Choosing operators to bound the splitting between two spin states: two Zn–C σ bonds of dimethylzinc with its Zn–C3 bond stretched to 2.40 Å

Dimethylzinc (C₂H₆Zn, SMILES C[Zn]C, with its heavy atoms numbered from the left), with its Zn–C3 bond stretched from 2.04 to 2.40 Å. Bond lengths in Å: C1–Zn 2.04. We keep 4 electrons in 4 atom-centred combinations of RHF/def2-SVP orbitals, and freeze the other 44. They are 1 = sp(C1→Zn), 2 = sp(Zn→C1), 3 = sp(Zn→C3), 4 = sp(C3→Zn).

Let a_p and b_p remove an up and a down electron from orbital p, and E_pq = a_p†a_q + b_p†b_q. Then H = Σ h_pq E_pq + ½ Σ (pq|rs) (E_pq E_rs − δ_qr E_ps) is defined by these rounded integrals, with h_pq = h_qp and (pq|rs) = (qp|rs) = (rs|pq). Any others are set to zero. That can drop small repulsion integrals, apart from their mean field, which we add to h. With that and the rounding, this H is only a model of the active space. Energies are in millihartree.
h11 = −1193, h22 = −926, h33 = −954, h44 = −1108, h12 = −267, h13 = 47, h14 = −28, h23 = −154, h24 = 50, h34 = −197
(11|11) = 729, (11|22) = 361, (11|33) = 197, (11|44) = 141, (22|22) = 390, (22|33) = 264, (22|44) = 185, (33|33) = 397, (33|44) = 333, (44|44) = 698
(12|12) = 15, (13|13) = 2, (23|23) = 6, (24|24) = 2, (34|34) = 12
(11|12) = −15, (11|13) = −14, (11|14) = −3, (11|23) = −10, (11|24) = 12, (11|34) = −2, (22|12) = 25, (22|13) = −11, (22|14) = 3, (22|23) = 8, (22|24) = 4, (33|12) = 5, (33|13) = 8, (33|14) = 4, (33|23) = 5, (33|24) = −11, (33|34) = 20, (44|13) = 13, (44|14) = −4, (44|23) = −16, (44|24) = −6, (44|34) = −17
(12|13) = −3, (12|14) = 2, (14|34) = 2, (23|34) = −2, (24|34) = −4

Let E₁ be the lowest energy of this finite-basis H for 4 electrons with total spin 0 (sector 1), and E₂ that for 4 electrons with total spin 1 (sector 2), in the same orbitals. To bound E₂ − E₁ we need both energies from both sides. ⟨H⟩ is linear in the moments γ_pq = ⟨E_pq⟩ and Γ(pq|rs) = ⟨E_pq E_rs⟩ − δ_qr γ_ps, the spin-free one- and two-electron reduced density matrices (RDMs). As H is real, we can take the state to be real, with γ_pq = γ_qp and Γ(pq|rs) = Γ(rs|pq) = Γ(qp|sr). Minimizing ⟨H⟩ over all values of the moments that meet a chosen set of necessary conditions is a semidefinite program, and gives a lower bound (the variational 2-RDM method, or bootstrap).

Our operators are the excitations E_pq, the triplet excitations M_pq = √6 b_p†a_q, the singlet pairs S_pq = b_q a_p + b_p a_q, the triplet pairs T_pq = √6 a_q a_p, the hole pairs S† and T†, and c_p = √2 a_p and c†. The square roots only clear fractions. Averaging a state over all directions of its spin leaves γ and Γ unchanged, so we always do so, for trial states too. Then γ and Γ determine the averages of our operators' products. Normal ordering gives
⟨M_pq†M_rs⟩ = 3δ_pr γ_qs − Γ(qp|rs) − 2Γ(qs|rp)
⟨S_pq†S_rs⟩ = Γ(pr|qs) + Γ(ps|qr)
⟨T_pq†T_rs⟩ = Γ(pr|qs) − Γ(ps|qr)
For holes, add 2δ_pq w_rs + 2δ_rs w_pq − δ_ps w_rq − δ_rq w_ps to each Γ(pq|rs), where w = δ − γ.

The N-representability conditions that we impose are:
- Sum rules, two for the number of electrons and one for the total spin: in sector 1, Σ γ_pp = 4, Σ_r Γ(pq|rr) = 3γ_pq and Σ_r Γ(pr|rq) = 0, and in sector 2, Σ γ_pp = 4, Σ_r Γ(pq|rr) = 3γ_pq and Σ Γ(pq|qp) = −4.
- Box bounds: 0 ≤ γ_pp ≤ 2, 0 ≤ Γ(pp|qq) ≤ 4, and any other γ is within ±1 and Γ within ±2.
- ⟨A†A⟩ ≥ 0 for each single operator A above.
- The square O†O has ⟨O†O⟩ ≥ 0 for every real combination O of the operators in a chosen basis, so that their moment matrix ⟨A†B⟩ is positive semidefinite. It has a block for each type of operator, and the constant 1 counts as type E. Complete blocks give the P (S, T), Q (S†, T†) and G (E, M) conditions.

This H is small enough to diagonalize, so we do that first. To make a trial state for each sector, we take the main kets of its exact lowest state, and optimize and round their amplitudes. Each trial state, which we don't normalize, gives an upper bound. In its kets, pq creates the singlet pair a_p†b_q† + a_q†b_p†, pp creates a_p†b_p†, and a lone p creates a_p†.
ψ₁ = 100|11 34⟩ + 99|11 44⟩ + 88|12 44⟩ + 81|12 34⟩ + 54|11 33⟩ + 50|22 44⟩ + 46|22 34⟩ + 45|12 33⟩ + 23|22 33⟩ − 20|14 33⟩ + 19|11 24⟩ + 19|13 44⟩ − 19|14 22⟩ − 8|24 33⟩ − 7|13 22⟩ − 7|14 23⟩ + 7|23 44⟩ + 6|11 23⟩
Its energy is U₁ ≈ −3493.906, and its correlation energy, counted from the determinant of its most occupied natural orbitals, is 28. The orbitals hold 1.28, 0.71, 0.77 and 1.23 electrons, each rounded separately.

ψ₂ = 100|11 3 4⟩ + 69|12 3 4⟩ − 57|22 1 4⟩ + 51|11 2 4⟩ + 45|22 3 4⟩ − 43|33 1 4⟩ − 28|23 1 4⟩ − 23|22 1 3⟩ + 23|44 1 2⟩ + 22|11 2 3⟩ + 19|44 1 3⟩ − 17|33 2 4⟩ + 16|33 1 2⟩ + 14|34 1 2⟩ + 9|44 2 3⟩
Its energy is U₂ ≈ −3270.354, and its correlation energy, counted from the determinant of its most occupied natural orbitals, is 16.9. The orbitals hold 1.28, 0.83, 0.90 and 0.99 electrons. We also solve each sector with complete blocks beforehand, and use those bounds and the exact energies to decide when to stop.

Each sector's gap is its U minus its lower bound, a gain is a rise of that bound, and the window on E₂ − E₁ is the sum of the two gaps. We use one basis for both sectors. We start from 41 operators, and add 9 by a quick search in sector 1 that, after each solve, takes the candidate with the highest estimated gain per operator. That gives this basis:
Complete blocks: c, c†
Block E: all but E14, E24, E31 and E41
Block M: all but M13, M14, M23, M24, M31, M32 and M41
Block S: all but S13, S14, S23 and S24
Block S†: all but S23†
Block T: T12, T23, T34
Block T†: T12†, T34†
The bounds are then −3503.95 and −3376.9.

At each step we look for single operators or groups of up to three that would rule out either sector's minimizer, and shortlist them by cheap estimates that use the trial states. We try each candidate by solving both sectors again, and keep the one that narrows the window most per operator. Those that we show or work through are picked afterwards: the winner, the best for each sector alone, and a sample that favours the better ones. We give each with the lowest eigenvalue that its block would have at each sector's minimizer. It can gain only where that is negative. Choices are made before rounding, and ties or very near ties are broken arbitrarily. Gains, losses and computed bounds follow from the rounded gaps, so a very small gain or loss shows as zero. Moments, matrix entries, weights and other diagnostics are each rounded from unrounded values, so they can disagree in the last digits, or show as zero when small. Numbers are computed in floating point unless they are called proved. Proved bounds are rounded outwards, and their differences come from the printed numbers. By the minimizer we mean the optimal moments, taken near their analytic centre if they aren't unique.

The dual solution is a certificate: it writes ⟨H⟩ as the bound plus nonnegative terms, such as weighted squares. A term's slack is its value in ψ, so the slacks add up to the gap and show where the bound, or ψ, falls short. In a tight certificate, an operator's square can therefore have a large weight only if the operator nearly annihilates ψ. A certificate's split into squares isn't unique, so squares that we quote in different places can come from different splits.

Step 1. The gaps are 10.04 and 106.5. We try 24 candidates, and show 11.
The minimizer in sector 2 has Γ(22|23) = 0.11 (0.24 in ψ₂; coefficient 16 in ⟨H⟩, counting every term with this moment) and γ13 = −0.10 (0.03 in ψ₂; coefficient 94 in ⟨H⟩). For A = M22, B = M21, C = M23 and D = M33,
⟨A†A⟩ = 3γ22 − 3Γ(22|22) = 1.799
⟨A†B⟩ = 3γ12 − 3Γ(12|22) = 1.444, ⟨B†B⟩ = 3γ11 − 2Γ(11|22) − Γ(12|21) = 1.99
⟨A†C⟩ = 3γ23 − 3Γ(22|23) = 0.774, ⟨B†C⟩ = 3γ13 − Γ(12|23) − 2Γ(13|22) = −0.373, ⟨C†C⟩ = 3γ33 − 2Γ(22|33) − Γ(23|32) = 1.65
⟨A†D⟩ = −Γ(22|33) − 2Γ(23|32) = 0.11, ⟨B†D⟩ = −Γ(12|33) − 2Γ(13|32) = −0.34, ⟨C†D⟩ = −3Γ(23|33) = −0.30, ⟨D†D⟩ = 3γ33 − 3Γ(33|33) = 2.07
So O = A − 0.9B − 0.7C − 0.3D has ⟨O†O⟩ = −0.12, against 0.61 in ψ₂.
add | eigenvalue in sector 1 | in sector 2 | gain in sector 1 | in sector 2
E14 | −0.060 | −0.22 | 1.87 | 8.1
E31 | −0.064 | −0.37 | 2.05 | 19.6
E41 | −0.074 | −0.40 | 1.84 | 27.0
M14 | −0.037 | −0.043 | 0.38 | 0.7
M23 | −0.042 | −0.41 | 0.57 | 8.1
M24 | −0.049 | −0.12 | 0.38 | 1.8
S14, S24 | −0.095 | −0.61 | 2.88 | 29.0
S24 | −0.056 | −0.32 | 1.22 | 6.6
S23† | −0.078 | −0.47 | 2.92 | 7.8
T13, T14 | −0.044 | −0.18 | 1.54 | 2.0
T13, T24 | −0.087 | −0.12 | 5.02 | 0.7
We keep E41, which moves an electron from sp(C1→Zn) to sp(C3→Zn). To see why E42 and E41 go together, note that E42|12 3 4⟩ = E41|11 3 4⟩ and E42|23 1 4⟩ = −E41|11 3 4⟩. In ψ₂, |12 3 4⟩, |23 1 4⟩ and |11 3 4⟩ have amplitudes 69, −28 and 100, so they cancel in E42 − 0.97 E41. Its square averages to 0.10 in ψ₂, against 0.36 for E42 alone. The new certificate in sector 2 has E41 in the square of E42 − 0.88 E41 − 0.27 E32 + 0.22 E13 + …, with weight 65, and its cross terms with E41 supply −115 of the coefficient −534 of γ12 in ⟨H⟩.

Step 2. The gaps are 8.20 and 79.5. We try 24 candidates, and show 10.
Sector 2. Slack in each block or other part of the certificate, leaving out any that rounds to zero: E 51, M 3, S 3, S† 18, c 5.
Sector 2. Terms with most slack, taking at most one from each block: the square of E32 + 0.48 E23 + 0.48 E22 − 1.24 + … with weight 46 has 34; the square of S13† + 0.63 S12† + 0.5 S34† + 0.41 S33† + … with weight 28 has 15.
The minimizer in sector 1 has Γ(12|24) = 0.05 (0.10 in ψ₁; coefficient 0 in ⟨H⟩) and Γ(12|21) = 0.531 (0.506 in ψ₁; coefficient 15 in ⟨H⟩). For A = T12, B = T23 and C = T24,
⟨A†A⟩ = Γ(11|22) − Γ(12|21) = 0.062
⟨A†B⟩ = Γ(12|23) − Γ(13|22) = 0.210, ⟨B†B⟩ = Γ(22|33) − Γ(23|32) = 0.75
⟨A†C⟩ = Γ(12|24) − Γ(14|22) = 0.168, ⟨B†C⟩ = Γ(22|34) − Γ(23|42) = 0.92, ⟨C†C⟩ = Γ(22|44) − Γ(24|42) = 1.35
So O = A − 0.6B + 0.3C has ⟨O†O⟩ = −0.029, against 0.010 in ψ₁.
add | eigenvalue 1 | eigenvalue 2 | gain 1 | gain 2
E31 | −0.048 | −0.52 | 3.21 | 32.3
M14, M23 | −0.13 | −0.45 | 1.24 | 8.4
M24 | −0.061 | −0.013 | 0.64 | 0.0
M31 | −0.10 | −0.067 | 1.87 | 0.2
S14 | −0.042 | −0.086 | 0.35 | 2.2
S14, S23 | −0.044 | −0.34 | 1.32 | 6.0
S23 | −0.043 | −0.16 | 0.62 | 2.8
S23† | −0.092 | −0.29 | 3.23 | 10.4
T14, T24 | −0.052 | −0.13 | 4.25 | 4.6
T24 | −0.032 | 0.076 | 0.67 | 0.0
We keep E31, which moves an electron from sp(C1→Zn) to sp(Zn→C3).

Step 3. The gaps are 4.99 and 47.2. We try 24 candidates, and show 5.
The minimizer in sector 1 has Γ(12|21) = 0.530 (0.506 in ψ₁; coefficient 15 in ⟨H⟩) and γ22 = 0.720 (0.714 in ψ₁). For A = T12† and B = T13†,
⟨A†A⟩ = 6 − 3γ11 − 3γ22 + Γ(11|22) − Γ(12|21) = 0.054
⟨A†B⟩ = −3γ23 + Γ(11|23) − Γ(12|31) = −0.298, ⟨B†B⟩ = 6 − 3γ11 − 3γ33 + Γ(11|33) − Γ(13|31) = 1.35
So O = A + 0.2B has ⟨O†O⟩ = −0.011, against 0.0020 in ψ₁.
add | eigenvalue 1 | eigenvalue 2 | gain 1 | gain 2
E14 | −0.019 | −0.35 | 1.11 | 18.4
E24 | −0.027 | −0.29 | 1.89 | 16.7
M31 | −0.020 | −0.24 | 0.44 | 2.7
M32, M41 | −0.057 | −0.70 | 2.06 | 15.6
T13† | −0.012 | 0.64 | 0.41 | 0.0
We keep E14, which moves an electron from sp(C3→Zn) to sp(C1→Zn). The new certificate in sector 2 has E14 in the square of E11 + 0.83 E22 − 0.52 E14 − 1.98 + …, with weight 98.

Step 4. The gaps are 3.88 and 28.76. We try 24 candidates, and show 7.
Sector 1. Terms with most slack: the square of E42 + 0.93 E31 − 0.92 E23 + 0.62 E22 + … with weight 25 has 1.4; the square of M33 + 0.91 M44 − 0.9 M12 + 0.81 M11 + … with weight 32 has 0.5; the square of S34† + 0.95 S12† + 0.93 S33† + 0.74 S22† + … with weight 17 has 0.37.
Sector 1. The off-diagonal moments that lower the minimizer's energy most, relative to ψ₁, are γ23 = 0.199 (0.189 in ψ₁; coefficient −308 in ⟨H⟩), Γ(23|44) = 0.237 (0.219 in ψ₁; coefficient −32 in ⟨H⟩) and Γ(12|22) = 0.286 (0.297 in ψ₁; coefficient 50 in ⟨H⟩).
Sector 2. Terms with most slack: the square of E23 + 0.89 E33 + 0.87 E32 − 2.64 + … with weight 35 has 11; the square of S34 − 0.93 S44 − 0.5 S11 + 0.47 S12 + … with weight 19 has 3.3.
The minimizer in sector 2 has Γ(22|23) = 0.13 (0.24 in ψ₂; coefficient 16 in ⟨H⟩) and Γ(23|23) = −0.02 (0.13 in ψ₂; coefficient 6 in ⟨H⟩). For A = S23†, B = S33† and C = S22†,
⟨A†A⟩ = 2 − γ22 − γ33 + Γ(22|33) + Γ(23|32) = 0.71
⟨A†B⟩ = −2γ23 + 2Γ(23|33) = −0.65, ⟨B†B⟩ = 4 − 4γ33 + 2Γ(33|33) = 0.86
⟨A†C⟩ = −2γ23 + 2Γ(22|23) = −0.64, ⟨B†C⟩ = 2Γ(23|23) = −0.04, ⟨C†C⟩ = 4 − 4γ22 + 2Γ(22|22) = 1.21
So O = A + 0.7B + 0.5C has ⟨O†O⟩ = −0.14, against 0.10 in ψ₂.
add | eigenvalue 1 | eigenvalue 2 | gain 1 | gain 2
M31 | −0.025 | 0.055 | 0.81 | 0.00
M31, M32 | −0.057 | −0.61 | 1.79 | 10.15
M41 | −0.023 | −0.034 | 0.42 | 0.08
S14 | −0.011 | −0.0044 | 0.21 | 0.07
S24 | −0.015 | −0.18 | 0.88 | 5.16
S23† | −0.046 | −0.27 | 1.50 | 13.80
T13, T24 | −0.020 | −0.18 | 1.83 | 2.49
We keep S23†, which puts a singlet pair into sp(Zn→C1) and sp(Zn→C3). The new certificate in sector 2 has S23† in the square of S23† + 0.78 S13† + 0.59 S22† + 0.44 S33† + …, with weight 43, and its cross terms with S23† supply −179 of the coefficient −308 of γ23 in ⟨H⟩.

Step 5. The gaps are 2.382 and 14.96. We try 22 candidates, and show 7.
Sector 1. Terms with most slack: the square of M33 − 0.53 M34 + 0.34 M11 + 0.33 M44 + … with weight 61 has 0.9; the square of E22 − 0.63 E23 − 0.59 E13 − 0.91 + … with weight 44 has 0.44; the square of S44† + 0.67 S13† − 0.65 S33† − 0.54 S24† + … with weight 18 has 0.22.
Sector 2. Slack by part: E 12.1, S 0.2, S† 2.7.
The minimizer in sector 1 has Γ(33|44) = 0.628 (0.616 in ψ₁) and Γ(23|44) = 0.234 (0.219 in ψ₁; coefficient −32 in ⟨H⟩). For A = M34, B = M44 and C = M24,
⟨A†A⟩ = 3γ44 − 2Γ(33|44) − Γ(34|43) = 1.850
⟨A†B⟩ = −3Γ(34|44) = −1.796, ⟨B†B⟩ = 3γ44 − 3Γ(44|44) = 1.847
⟨A†C⟩ = −2Γ(23|44) − Γ(24|43) = −0.406, ⟨B†C⟩ = −3Γ(24|44) = −0.134, ⟨C†C⟩ = 3γ44 − 2Γ(22|44) − Γ(24|42) = 2.39
So O = A + B + 0.2C has ⟨O†O⟩ = −0.015, against 0.0029 in ψ₁.
add | eigenvalue 1 | eigenvalue 2 | gain 1 | gain 2
M24 | −0.015 | 0.33 | 0.380 | 0.00
M31 | −0.0081 | 0.21 | 0.243 | 0.00
S14 | −0.00083 | −0.0044 | 0.023 | 0.12
S14, S24 | −0.018 | −0.28 | 0.486 | 10.14
S23 | −0.0050 | −0.18 | 0.178 | 8.25
T13, T24 | −0.018 | 0.0054 | 1.444 | 0.00
T24† | −0.0046 | 0.74 | 0.118 | 0.00
We keep S23, which takes a singlet pair from sp(Zn→C1) and sp(Zn→C3).

Step 6. The gaps are 2.204 and 6.71. We try 23 candidates, and show 10.
Sector 1. Slack by part: E 0.51, M 1.02, S 0.18, S† 0.49.
The minimizer in sector 2 has Γ(12|34) = 0.110 (0.04 in ψ₂; coefficient 0 in ⟨H⟩), Γ(22|24) = −0.035 (−0.005 in ψ₂; coefficient 8 in ⟨H⟩), Γ(22|22) = 0.256 (0.30 in ψ₂), Γ(11|33) = 1.093, Γ(12|32) = 0.192, Γ(13|31) = −0.720, Γ(14|32) = 0.041, Γ(22|44) = 0.80 and Γ(24|42) = −0.53. For O = S13 − 0.8 S22 − 0.7 S24,
⟨O†O⟩ = [Γ(11|33) + Γ(13|31)] + 1.28Γ(22|22) + 0.49[Γ(22|44) + Γ(24|42)] − 3.2Γ(12|32) − 1.4[Γ(12|34) + Γ(14|32)] + 2.24Γ(22|24) = 0.373 + 0.328 + 0.132 − 0.614 − 0.211 − 0.078 = −0.070, against 0.079 in ψ₂.
add | eigenvalue 1 | eigenvalue 2 | gain 1 | gain 2
E24 | −0.0073 | −0.12 | 0.371 | 2.50
M13, M31, M32 | −0.035 | −0.060 | 1.289 | 0.38
M23 | −0.017 | 0.10 | 0.367 | 0.00
M31, M32 | −0.030 | −0.060 | 0.982 | 0.38
M31, M32, M41 | −0.030 | −0.10 | 1.105 | 0.54
S13, S24 | −0.010 | −0.13 | 0.660 | 2.65
S24 | −0.0078 | −0.074 | 0.318 | 2.15
T13 | −0.0016 | 0.10 | 0.020 | 0.00
T13† | −0.0069 | 0.20 | 0.257 | 0.00
T24† | −0.0014 | 0.38 | 0.017 | 0.00
We keep E24, which moves an electron from sp(C3→Zn) to sp(Zn→C1). The operator E24 + 1.3 E14 puts an electron into the bonding combination of sp(Zn→C1) and sp(C1→Zn), φ2 + 1.3φ1 (where φ_p is orbital p), which already holds 1.83 electrons. So its square averages to only 0.10 in ψ₂, against 0.52 for E24 alone. The new certificate in sector 2 has E24 in the square of E33 − 0.84 E24 − 0.81 E14 − 2.04 + …, with weight 44.

Step 7. The gaps are 1.833 and 4.21. We try 23 candidates, and show 7.
The minimizer in sector 1 has Γ(12|21) = 0.513 (0.506 in ψ₁; coefficient 15 in ⟨H⟩) and Γ(11|23) = 0.231 (0.221 in ψ₁; coefficient −20 in ⟨H⟩). For A = T12, B = T13 and C = T14,
⟨A†A⟩ = Γ(11|22) − Γ(12|21) = 0.0557
⟨A†B⟩ = Γ(11|23) − Γ(12|31) = 0.299, ⟨B†B⟩ = Γ(11|33) − Γ(13|31) = 1.537
⟨A†C⟩ = Γ(11|24) − Γ(12|41) = 0.321, ⟨B†C⟩ = Γ(11|34) − Γ(13|41) = 1.78, ⟨C†C⟩ = Γ(11|44) − Γ(14|41) = 2.25
So O = A − 0.3B + 0.1C has ⟨O†O⟩ = −0.0055, against 0.00093 in ψ₁.
add | eigenvalue 1 | eigenvalue 2 | gain 1 | gain 2
M14 | −0.0059 | 0.0020 | 0.152 | 0.00
M23 | −0.019 | 0.0013 | 0.545 | 0.00
M41 | −0.0028 | 0.0016 | 0.081 | 0.00
S13 | −0.00010 | −0.0018 | 0.002 | 0.03
S14, S24 | −0.0078 | −0.0052 | 0.359 | 0.31
T13, T14 | −0.0058 | −0.0035 | 0.507 | 0.01
T13, T24 | −0.012 | 0.0079 | 1.114 | 0.00
We keep T13 and T24.

Step 8. The gaps are 0.719 and 4.21. We try 17 candidates, and show 9.
The minimizer in sector 2 has Γ(24|42) = −0.504 (−0.469 in ψ₂; coefficient 2 in ⟨H⟩). For A = S24, B = S14 and C = S33,
⟨A†A⟩ = Γ(22|44) + Γ(24|42) = 0.3017
⟨A†B⟩ = Γ(12|44) + Γ(14|42) = 0.3856, ⟨B†B⟩ = Γ(11|44) + Γ(14|41) = 0.5444
⟨A†C⟩ = 2Γ(23|43) = 0.0932, ⟨B†C⟩ = 2Γ(13|43) = 0.0116, ⟨C†C⟩ = 2Γ(33|33) = 0.240
So O = A − 0.7B − 0.35C has ⟨O†O⟩ = −0.0015, against 0.014 in ψ₂.
add | eigenvalue 1 | eigenvalue 2 | gain 1 | gain 2
M13, M14, M31 | −0.0046 | −0.016 | 0.163 | 0.14
M13, M23 | −0.0027 | −0.012 | 0.071 | 0.07
M23 | −0.0025 | 0.0013 | 0.041 | 0.00
M24 | −0.0027 | 0.0017 | 0.082 | 0.00
M31 | −0.0037 | −0.0059 | 0.089 | 0.02
S14 | −0.0013 | −0.0016 | 0.040 | 0.08
S14, S24 | −0.0024 | −0.0052 | 0.079 | 0.31
S24 | −0.0021 | −0.0030 | 0.063 | 0.14
T13†, T14†, T23† | −0.000010 | 0.0071 | 0.000 | 0.00
We keep S24, which takes a singlet pair from sp(Zn→C1) and sp(C3→Zn). The new certificate in sector 2 has S24 in the square of S12 − 0.93 S11 + 0.7 S44 − 0.54 S34 + 0.36 S24 + …, with weight 32, and its cross terms with S24 supply −13 of the coefficient −32 of Γ(23|44) in ⟨H⟩.

Step 9. The gaps are 0.656 and 4.07. We try 18 candidates, and show 9.
The minimizer in sector 2 has Γ(24|42) = −0.504 (−0.469 in ψ₂; coefficient 2 in ⟨H⟩). For A = S24, B = S14 and C = S33,
⟨A†A⟩ = Γ(22|44) + Γ(24|42) = 0.3008
⟨A†B⟩ = Γ(12|44) + Γ(14|42) = 0.3866, ⟨B†B⟩ = Γ(11|44) + Γ(14|41) = 0.5435
⟨A†C⟩ = 2Γ(23|43) = 0.0900, ⟨B†C⟩ = 2Γ(13|43) = 0.0134, ⟨C†C⟩ = 2Γ(33|33) = 0.239
So O = A − 0.7B − 0.34C has ⟨O†O⟩ = −0.0013, against 0.014 in ψ₂.
add | eigenvalue 1 | eigenvalue 2 | gain 1 | gain 2
M13 | −0.0024 | −0.0086 | 0.048 | 0.07
M13, M23 | −0.0024 | −0.015 | 0.055 | 0.15
M13, M23, M31 | −0.0038 | −0.017 | 0.129 | 0.19
M13, M31 | −0.0038 | −0.014 | 0.125 | 0.14
M14 | −0.0017 | −0.00032 | 0.030 | 0.00
M24 | −0.0020 | −0.00070 | 0.060 | 0.00
M31 | −0.0033 | −0.0084 | 0.102 | 0.07
S14 | −0.0011 | −0.0040 | 0.016 | 0.17
T13†, T23†, T24† | −0.000094 | 0.013 | 0.006 | 0.00
We keep S14, which takes a singlet pair from sp(C1→Zn) and sp(C3→Zn). Note that S24|12 3 4⟩ = S14|11 3 4⟩ and S24|23 1 4⟩ = −S14|11 3 4⟩. In ψ₂, |12 3 4⟩, |23 1 4⟩ and |11 3 4⟩ have amplitudes 69, −28 and 100, so they cancel in S24 − 0.97 S14. Its square averages to 0.069 in ψ₂, against 0.33 for S24 alone. The new certificate in sector 2 has S14 in the square of S24 − 0.66 S14 − 0.46 S33 − 0.27 S34 + …, with weight 50, and its cross terms with S14 supply 18 of the coefficient 26 of Γ(13|44) in ⟨H⟩.

Step 10. The gaps are 0.640 and 3.90. We try 15 candidates, and show 9.
Sector 1. Slack by part: E 0.20, M 0.15, S 0.07, S† 0.13, T 0.09.
Sector 2. Slack by part: E 1.20, M 0.25, S 0.85, S† 1.60.
Sector 2. Terms with most slack: the square of S11† − 0.95 S14† − 0.6 S24† + 0.6 S12† + … with weight 39 has 0.8; the square of E11 + 0.83 E42 − 0.71 E12 − 0.6 + … with weight 33 has 0.6; the square of S24 + 0.72 S12 − 0.64 S11 − 0.6 S14 + … with weight 43 has 0.6.
The minimizer in sector 1 has Γ(14|23) = −0.013 (−0.020 in ψ₁; coefficient 0 in ⟨H⟩). For A = T34†, B = T12†, C = T14† and D = T23†,
⟨A†A⟩ = 6 − 3γ33 − 3γ44 + Γ(33|44) − Γ(34|43) = 0.058568
⟨A†B⟩ = Γ(13|24) − Γ(14|23) = 0.043343, ⟨B†B⟩ = 6 − 3γ11 − 3γ22 + Γ(11|22) − Γ(12|21) = 0.062996
⟨A†C⟩ = −3γ13 + Γ(13|44) − Γ(14|43) = 0.190678, ⟨B†C⟩ = −3γ24 + Γ(11|24) − Γ(12|41) = 0.194792, ⟨C†C⟩ = 6 − 3γ11 − 3γ44 + Γ(11|44) − Γ(14|41) = 0.72204
⟨A†D⟩ = 3γ24 + Γ(23|34) − Γ(24|33) = 0.32098, ⟨B†D⟩ = 3γ13 + Γ(12|23) − Γ(13|22) = 0.34802, ⟨C†D⟩ = Γ(12|43) − Γ(13|42) = 1.20794, ⟨D†D⟩ = 6 − 3γ22 − 3γ33 + Γ(22|33) − Γ(23|32) = 2.2497
So O = A + 0.99B − 0.36C − 0.1D has ⟨O†O⟩ = −0.000065, against 0.0010 in ψ₁.
add | eigenvalue 1 | eigenvalue 2 | gain 1 | gain 2
M13 | −0.0021 | −0.010 | 0.052 | 0.17
M13, M31, M41 | −0.0043 | −0.017 | 0.148 | 0.43
M14 | −0.0014 | −0.00043 | 0.034 | 0.00
M31 | −0.0036 | −0.0084 | 0.111 | 0.18
M31, M41 | −0.0037 | −0.013 | 0.118 | 0.31
S13 | −0.0015 | −0.0018 | 0.019 | 0.07
T14 | −0.00012 | −0.0037 | 0.006 | 0.02
T13†, T23†, T24† | −0.000077 | 0.010 | 0.005 | 0.00
T14†, T23† | −0.000039 | 0.022 | 0.000 | 0.00
We keep M31, which moves an electron from sp(C1→Zn) to sp(Zn→C3) and flips its spin. The new certificate in sector 2 has M31 in the square of M21 + 0.8 M11 − 0.78 M12 + 0.27 M31 + …, with weight 8.9, and its cross terms with M31 supply −10 of the coefficient −20 of Γ(11|23) in ⟨H⟩.

With 11 operators added, the gaps are 0.529 and 3.72. We stop here, because little is left to gain in this way. Complete blocks would leave 0.329 and 3.15. This is what each of the earlier choices is now worth:
operators | loss in sector 1 if removed | in sector 2
E41 | 0.111 | 0.08
E31 | 0.231 | 20.63
E14 | 0.027 | 0.90
S23† | 0.157 | 0.87
S23 | 0.043 | 0.22
E24 | 0.089 | 0.15
T13, T24 | 0.603 | 0.00
S24 | 0.049 | 0.33
S14 | 0.025 | 0.28

The sum-of-squares certificate for the conditions that we chose, rounded to rational numbers and verified in exact arithmetic, proves E₁ ≥ −3494.436. These are some of its main squares:
weight | operator | slack
312 | E11 + 0.46 E22 − 0.36 E12 − 1.68 + … | 0.03
136 | E22 + 0.57 E12 + 0.43 E33 − 1.41 + … | 0.04
57 | M11 + 0.67 M21 − 0.41 M12 + 0.41 M44 + … | 0.05
47 | S34 − 0.96 S44 − 0.36 S24 − 0.09 S22 + … | 0.04
The operator E11 − 1.4 E12 takes an electron from the antibonding combination of sp(C1→Zn) and sp(Zn→C1), φ1 − 1.4φ2, which holds only 0.04 electrons. So its square averages to only 0.10 in ψ₁, against 2.0 for E11 alone.

The sum-of-squares certificate for the conditions that we chose, rounded to rational numbers and verified in exact arithmetic, proves E₂ ≥ −3274.08. These are some of its main squares:
weight | operator | slack
305 | E22 + 0.79 E11 + 0.34 E33 − 2.19 + … | 0.15
103 | S11† + 0.52 S12† − 0.25 S13† − 0.16 S23† + … | 0.54
87 | E11 − 0.53 E12 + 0.35 E21 − 1.19 + … | 0.47
47 | S12 − 0.87 S11 − 0.36 S23 + 0.31 S34 + … | 0.15
The sum E11 + E22 + E33 counts the electrons in sp(C1→Zn), sp(Zn→C1) and sp(Zn→C3) together, and that number fluctuates much less than its parts: its variance is 0.058 in ψ₂, against 0.33 for E11 alone.

With the trial states, we have proved −3494.44 ≤ E₁ ≤ −3493.90 and −3274.08 ≤ E₂ ≤ −3270.35, and so 219.82 ≤ E₂ − E₁ ≤ 224.09. In particular, sector 1 is the lower. This holds for this rounded H, and is not a bound for the real molecule. Our earlier diagonalization gave E₂ − E₁ ≈ 223.58.